Weighted clusters for the transverse-field Ising ferromagnet on a bond-depleted body-centred cubic lattice, J = (−1, −1, −1, −1), h = 5

Spins 1/2 with Pauli matrices X, Y, Z sit on an infinite body-centred cubic lattice with 1/8 of its bonds removed. Its 3D cell has four sites (A1, A2, B, C), and C(1,1,0) is C shifted by (1,1,0) cells. Each cell's 14 bonds form four symmetry classes:
class 1, J₁ = −1: A1–C, A1–C(1,1,0), A2–C, A2–C(−1,−1,0) (making one-dimensional strands)
class 2, J₂ = −1: A1–B, A1–B(1,1,0), A2–B(0,0,1), A2–B(−1,−1,1) (making one-dimensional strands)
class 3, J₃ = −1: A1–A1(1,0,0), A1–A1(0,1,0), A2–A2(1,0,0), A2–A2(0,1,0) (making sheets)
class 4, J₄ = −1: B–B(1,0,0), B–B(0,1,0) (making sheets)
H = Σ J ZᵢZⱼ − h Σ Xᵢ counts each bond once, with h = 5. Bound the ground-state energy per site, e.

Bounds are rounded outwards (lower ones down, upper ones up). Unless stated otherwise, gaps and percentages come from the printed numbers.

Let z₁, z₂, z₃, z₄ be the means of ⟨ZZ⟩ over each class and x(A), x(B), x(C) those of ⟨X⟩ over each letter's sites. Then e = −z₁ − z₂ − z₃ − 0.5 z₄ − 2.5 x(A) − 1.25 x(B) − 1.25 x(C). A site's X term anticommutes with its half of its bonds, of norm 4 at an A site, 4 at a B site and 2 at a C site. Their squares add, so e ≥ −(1/2)√(5² + 4²) − (1/4)√(5² + 4²) − (1/4)√(5² + 2²) ≥ −6.1487.

Any state bounds e from above. These repeat a unit along the given cell vectors, perhaps with commuting or disjoint gates on top, so that interval arithmetic can evaluate them on the infinite lattice.
optimized unit | repeated by | e ≤
four unentangled spins | (1,0,0) (0,1,0) (0,0,1) | −5.3455
four spins with 14 commuting gates exp(−iθSᶻSᶻ), one a bond, in local axes | (1,0,0) (0,1,0) (0,0,1) | −5.3780
one 16-site cluster | (2,2,0) (1,1,−1) (1,−1,0) | −5.3619
one 16-site cluster joined by four 4-site gates | (2,2,0) (1,−1,0) (0,1,1) | −5.3718

For Anderson's cluster bound, spread one cell's total couplings, −4 for z₁, −4 for z₂, −4 for z₃, −2 for z₄, −10 for x(A), −5 for x(B) and −5 for x(C), over the matching terms in a cluster, to make an operator W. Averaged over its symmetry copies, ⟨W⟩ = 4e in the ground state, so e ≥ λ/4 for its lowest eigenvalue λ. The weights can be tuned, and other terms added with weights that cancel over equivalent places, since neither changes that average. These are four of 28 clusters tried with tuned weights, each the best trade-off of bound and simplicity in its size range, except IV, picked as a weaker contrast:
I, a square with two of its 20 neighbours and one further site: A1, B, B(1,0,0), B(1,1,0), A1(1,0,0), A1(0,−1,0), C(1,0,0)
II, a class-3 square with five of its 22 neighbours: A1, A1(1,0,0), A1(1,1,0), A1(0,1,0), B(1,1,0), B, B(1,0,0), B(0,1,0), C(1,1,0)
III, a square with seven of its 20 neighbours: A1, B, A1(−1,−1,0), A1(−1,0,0), A1(0,−1,0), B(−1,0,0), B(0,1,0), A1(0,1,0), A1(−2,−1,0), C(−1,0,0), C(0,1,0)
IV, a class-3 square with seven of its 22 neighbours: A1, A1(1,0,0), A1(1,1,0), A1(0,1,0), B(1,1,0), C, C(2,2,0), B(1,0,0), B(0,1,0), B(2,1,0), B(1,2,0)

The table has certified lower bounds on e, with the number of free weights in brackets. The gap is from a row's best bound to the best trial state's energy, relative to that energy's magnitude, 5.3780.
cluster | sites | bonds by class | equal weights | tuned weights | added pair terms | added three-site terms | gap | seconds
I | 7 | 2+4+2+2 | −5.5889 | −5.5592 (3) | −5.5514 (8) | −5.5511 (22) | 3.2% | 0.5
II | 9 | 2+5+4+4 | −5.5406 | −5.5028 (10) | −5.4960 (28) | −5.4958 (104) | 2.2% | 9
III | 11 | 4+6+6+2 | −5.5458 | −5.4772 (9) | −5.4644 (31) | not run | 1.6% | 2
IV | 11 | 2+6+4+4 | −5.5719 | −5.5125 (3) | −5.4957 (8) | −5.4954 (22) | 2.2% | 2
On III, tuned weights close 41% of the gap from −5.5458 and added pair terms 7.6%.

Number the sites of III from 1 to 11. Each row's terms share its weight evenly.
for | terms | equal weight | mean in a ground state of that W | tuned weight
z₁ | 4–10, 4–11 | −2 | 0.381 | −3.1
z₁ | 8–11, 9–10 | −2 | 0.354 | −0.9
z₂ | 1–2, 2–3 | −4/3 | 0.471 | −1.1
z₂ | 4–6, 4–7 | −4/3 | 0.488 | −2.5
z₂ | 6–9, 7–8 | −4/3 | 0.397 | −0.4
z₃ | 1–4, 3–4 | −4/3 | 0.490 | −3
z₃ | 1–5, 3–5 | −4/3 | 0.339 | −0.5
z₃ | 1–8, 3–9 | −4/3 | 0.398 | −0.5
z₄ | 2–6, 2–7 | −2 | 0.503 | −2
x(A) | 1, 3 | −10/3 | 0.780 | −3.3
x(A) | 4 | −5/3 | 0.669 | −5.8
x(A) | 5 | −5/3 | 0.904 | −0.2
x(A) | 8, 9 | −10/3 | 0.835 | −0.7
x(B) | 2 | −5/3 | 0.711 | −2.2
x(B) | 6, 7 | −10/3 | 0.785 | −2.8
x(C) | 10, 11 | −5 | 0.891 | −5
Equal weights let x(A) be 0.669 on site 4 but 0.904 on the equivalent site 5. Tuning gives these two terms the weights −5.8 and −0.20, and both means become 0.785 in a mixture of the tuned W's lowest states. With these rounded weights, interval Cholesky factorization proves W ≥ −21.9091, so e ≥ −5.4773. The table's −5.4772 comes from a separate certificate, with the weights tuned to seven decimals.

That optimum still tells apart operators that the lattice makes equivalent. Added terms equalize the sets (a), (b) and (c) in turn, each the best of up to four tried, using four of the 22 further free weights.
set | added terms | mean just before its turn | weight
(a) | Z₁Z₇, Z₃Z₆ | 0.414 | 0.64
(a) | Z₂Z₄ | 0.375 | −0.58
(a) | Z₂Z₅ | 0.386 | −0.06
(b) | Z₁Z₃ | 0.407 | 0.4
(b) | Z₄Z₈, Z₄Z₉ | 0.365 | −0.4
(c) | Z₁Z₆, Z₃Z₇ | 0.429 | 0.47
(c) | Z₂Z₈, Z₂Z₉ | 0.388 | −0.47
The 16 earlier weights are now −3.2, −0.8, −1.16, −2.71, −0.13, −3.61, −0.17, −0.22, −2, −1.63, −7.39, −0.02, −0.96, −3.05, −1.95, −5. With this rounding, W ≥ −21.8821, so e ≥ −5.4706, a gain of 0.0067. With unrounded weights, the three steps bring 37%, 27% and 36% of the gain. The table's −5.4644 comes from a separate certificate, with all 31 free weights tuned to seven decimals.

The best lower bound is the table's entry for III with added pair terms, whose certificate isn't printed. So −5.4644 ≤ e ≤ −5.3780, which is 0.0325 to 0.1189 below the unentangled state's −5.3455. Quantum Monte Carlo on 1600 sites at temperature 1/10 gives an uncertified −5.3805 ± 0.0017, 97% of the way from the lower bound to the upper.
uncertified mean | optimum of cluster III | best trial state | difference × coefficient in e
z₁ | 0.3193 | 0.3698 | −0.0505
z₂ | 0.4320 | 0.5403 | −0.1083
z₃ | 0.4347 | 0.5162 | −0.0815
z₄ | 0.4872 | 0.5662 | −0.0395
x(A) | 0.7808 | 0.7000 | 0.2020
x(B) | 0.7598 | 0.6632 | 0.1208
x(C) | 0.9063 | 0.8718 | 0.0431
The last column adds up to 0.0861, which differs from cluster III's gap of 0.0864 owing to rounding.

Retuning cluster III, without added terms, at other values of h gives these bounds, beside some of its uncertified means:
h | e ≥ | x(A) | x(B) | x(C)
2 | −3.8109 | 0.26 | 0.25 | 0.46
3 | −4.1975 | 0.41 | 0.39 | 0.65
4 | −4.7471 | 0.59 | 0.57 | 0.80
6 | −6.3412 | 0.89 | 0.88 | 0.96
7 | −7.2674 | 0.93 | 0.93 | 0.98
9 | −9.1894 | 0.97 | 0.97 | 0.99
Used as a trial state at another h, the original ground state has energy e + (−0.5 x(A) − 0.25 x(B) − 0.25 x(C))(h − 5), which can't be below that row's bound. Since e ≤ −5.3780, h = 7 gives 0.5 x(A) + 0.25 x(B) + 0.25 x(C) ≤ (−7.2674 + 5.3780)/(−2) ≤ 0.945 and h = 4 gives 0.5 x(A) + 0.25 x(B) + 0.25 x(C) ≥ (−4.7471 + 5.3780)/1 ≥ 0.630.